A two-dimensional donor with Rashba and Dresselhaus couplings, in a Zeeman field

In effective atomic units, H = ½p² + 0.75σ_xp_y − 0.25σ_yp_x − σ_z − 1/r, with Pauli matrices σ. The Rashba and Dresselhaus constants are 0.5 and 0.25, with x along [110]. Enclose E, the lowest level with J_z = L_z + σ_z/2 ≡ 1/2 mod 2, in the 2D continuum.

Bounds, including intermediate ones, are rounded outwards (lower ones down, upper ones up), and each ε up to which W ≥ 0 is proved is rounded down. Gaps and percentages come from the printed numbers.

Without the attraction, H₀ has the lowest band ½p² − √((0.75p_y)² + (0.25p_x)² + 1²). At its minimum the spin lies along the field, and the energy is E₀ = −1.

Absorbing the coupling into a matrix gauge field costs at most (0.0625 + 0.5625)/2, so the diamagnetic inequality gives E ≥ −2 − 0.3125 − 1 = −3.3125. Giving 0.37p² to the attraction puts its lowest level in this sector, n = 1/2, at −2/0.74. Then the band of H₀ − 0.37p² starts at −0.75²/0.52 − 0.26·1²/1.125 ≥ −1.313. Together, E ≥ −4.016. From above, the trial function e^(−λr) with n, m, spin = 1/2, 0, ↑ has ⟨H⟩ = 0.5λ² − 2λ − 1, and λ = 2 gives E ≤ −3.

To prove E ≥ ε, show that H − ε has no negative eigenvalue. For a share t of the kinetic energy, write H − ε = [t(p² + λ²)/2 − 1/r] + W. The bracket is diagonal in the Sturmians, which are Coulomb functions with the common exponent λ and ⟨1/r⟩ = 1. Its entries are tλn − 1, with n = radial nodes + |m| + ½, so only the first few are negative. If W ≥ 0, then W ≥ WP(PWP)⁻¹PW for any projector P (Aronszajn), and with P on a few Sturmians that leaves a finite matrix. For one function φ, with w = ⟨s, Wφ⟩ on each Sturmian s, the determinant changes sign, so that one negative eigenvalue is lifted, if ⟨φ, Wφ⟩ + Σw²/(tλn − 1) < 0. Sturmians left out of a table have w = 0.

Take t = 0.67, λ = 2.5 and ε = −3.284. Then the band of H₀ − 0.335p² starts at −0.75²/0.66 − 0.33·1²/1.125 ≥ −1.14561. That is at least ε + tλ²/2 = −1.19025, so W ≥ 0. For the single Sturmian φ with n, m, spin = 1/2, 0, ↑,
  Wφ = [0.4125/r + 0.159 + 0.75σ_xp_y − 0.25σ_yp_x − σ_z]φ.
The table has each operator's element between s and φ at λ = 1. By scaling, w is their sum with the weights 0.159/2.5 = 0.0636, 0.75, −0.25 and −1/2.5 = −0.4, plus 0.4125 for s = φ.
s (n, m, spin) | overlap | σ_xp_y | σ_yp_x | σ_z | w | tλn − 1 | w²/(tλn − 1)
1/2, 0, ↑ | 1/2 | 0 | 0 | 1/2 | 0.2443 | −0.1625 | −0.3673
3/2, 0, ↑ | −1/2 | 0 | 0 | −1/2 | 0.1682 | 1.5125 | 0.01870
3/2, 1, ↓ | 0 | √2/4 | −√2/4 | 0 | 0.3536 | 1.5125 | 0.08267
3/2, −1, ↓ | 0 | −√2/4 | −√2/4 | 0 | −0.1768 | 1.5125 | 0.02067
The last column and ⟨φ, Wφ⟩ = 0.2443 add up to −9.6e-4 < 0. That lifts the bracket's only negative entry, so E ≥ −3.284.

A mixture φ = Σ c·s does better, at t = 0.65, λ = 2.5 and ε = −3.2. Then the band of H₀ − 0.325p² starts at −0.75²/0.7 − 0.35·1²/1.125 ≥ −1.11469. That covers ε + tλ²/2 = −1.16875. With ⟨X⟩ for ⟨s, Xφ⟩ at λ = 2.5,
  w = ⟨s, Wφ⟩ = 0.875·n·c + 0.075⟨1⟩ + 0.75⟨σ_xp_y⟩ − 0.25⟨σ_yp_x⟩ − ⟨σ_z⟩.
s (n, m, spin) | c | ⟨1⟩ | ⟨σ_xp_y⟩ | ⟨σ_yp_x⟩ | ⟨σ_z⟩ | w | tλn − 1 | w²/(tλn − 1)
1/2, 0, ↑ | 20 | 4.400 | −1.061 | 0.3536 | 4.400 | 3.796 | −0.1875 | −76.85
3/2, 0, ↑ | −2 | −5.200 | 0 | 0 | −5.200 | 2.185 | 1.4375 | 3.321
3/2, 1, ↓ | −2 | −1.200 | 7.071 | −7.071 | 1.200 | 3.156 | 1.4375 | 6.929
3/2, −1, ↓ | 1 | 0.6000 | −7.071 | −7.071 | −0.6000 | −1.578 | 1.4375 | 1.732
5/2, 0, ↑ | 0 | 0.80000 | 1.0607 | −0.35355 | 0.80000 | 0.1439 | 3.0625 | 0.0068
5/2, 1, ↓ | 0 | 0.69282 | −1.2247 | 1.2247 | −0.69282 | −0.4799 | 3.0625 | 0.075
5/2, −1, ↓ | 0 | −0.34641 | 1.2247 | 1.2247 | 0.34641 | 0.2400 | 3.0625 | 0.019
5/2, 2, ↑ | 0 | 0 | −1.732 | −1.732 | 0 | −0.8660 | 3.0625 | 0.24
5/2, −2, ↑ | 0 | 0 | −0.8660 | 0.8660 | 0 | −0.8660 | 3.0625 | 0.24
Here Σ cw = 63.66 and the last column sums to −64.29. Their total is negative, so E ≥ −3.2.

Now P takes all Sturmians with n ≤ N. The upper bound is Rayleigh–Ritz's in the same shells, with its own λ, and both are checked in interval arithmetic.
N | functions | λ | t | lower | upper | gap/binding | seconds, given λ
1/2 | 1 | 2.5 | 0.67 | −3.282 | −3.00 | 0.13 | 0.009
3/2 | 4 | 2.4 | 0.69 | −3.19159 | −3.1862 | 0.0025 | 0.009
5/2 | 9 | 2.4 | 0.69 | −3.190851 | −3.19062 | 1.1e-4 | 0.009
9/2 | 25 | 2.4 | 0.69 | −3.19079638 | −3.19079624 | 6.4e-8 | 0.01
The binding energy obeys 2.19079624 ≤ E₀ − E ≤ 2.19079638, and relative gaps use its lower end. The earlier lower bounds fall short of the best upper one by 5.6% (diamagnetic inequality), 38% (shared kinetic energy), 4.3% (one-function projection) and 0.42% (mixture).

Perturbation theory from −2 adds −1 at first order, and −0.3125 (|m| = 1) at second order. Its total, −3.313, is below the best lower bound by 5.6% of the binding energy.

At N = 5/2 and λ = 2.4, a small t leaves more Sturmians with tλn < 1, and a large t makes W ≥ 0 fail sooner:
t | 1/(tλ) | W ≥ 0 is proved up to ε = | lower
0.07 | 5.95 | −1.202 | none found
0.2 | 2.08 | −1.576 | −3.1928
0.4 | 1.04 | −2.152 | −3.19120
0.69 | 0.604 | −3.171 | −3.190851
0.84 | 0.496 | −4.320 | −4.32

The best Ritz function's moments (uncertified), with the first trial's in brackets, are ⟨1/r⟩ ≈ 4.13 (4.00), ⟨r⟩ ≈ 0.477 (0.500), ⟨σ_xp_y⟩ ≈ −0.477 (0), ⟨σ_yp_x⟩ ≈ 0.142 (0) and ⟨σ_z⟩ ≈ 0.929 (1.00). The weights of abs(m) = 0, 1 and 2 are 0.9634, 0.0355 and 0.0011.

Varying a factor on the coupling:
factor | E₀ | binding at least | at most
0.3 | −1 | 2.0166 | 2.0167
0.7 | −1 | 2.0920 | 2.0921
1 | −1 | 2.1907 | 2.1908
1.4 | −1.005 | 2.3796 | 2.3797

The sector's lowest level of H + gσ_z is concave in g, and its slope is the mean ⟨σ_z⟩. So the chords between lower bounds at ±g and E ≤ −3.19079624 enclose that mean.
g | lower at g | lower at −g | mean ≥ | ≤
0.3 | −2.91490200 | −3.47173336 | 0.919 | 0.937
0.03 | −3.16295029 | −3.21869221 | 0.9281 | 0.9299
0.003 | −3.18800950 | −3.19358375 | 0.92891 | 0.92917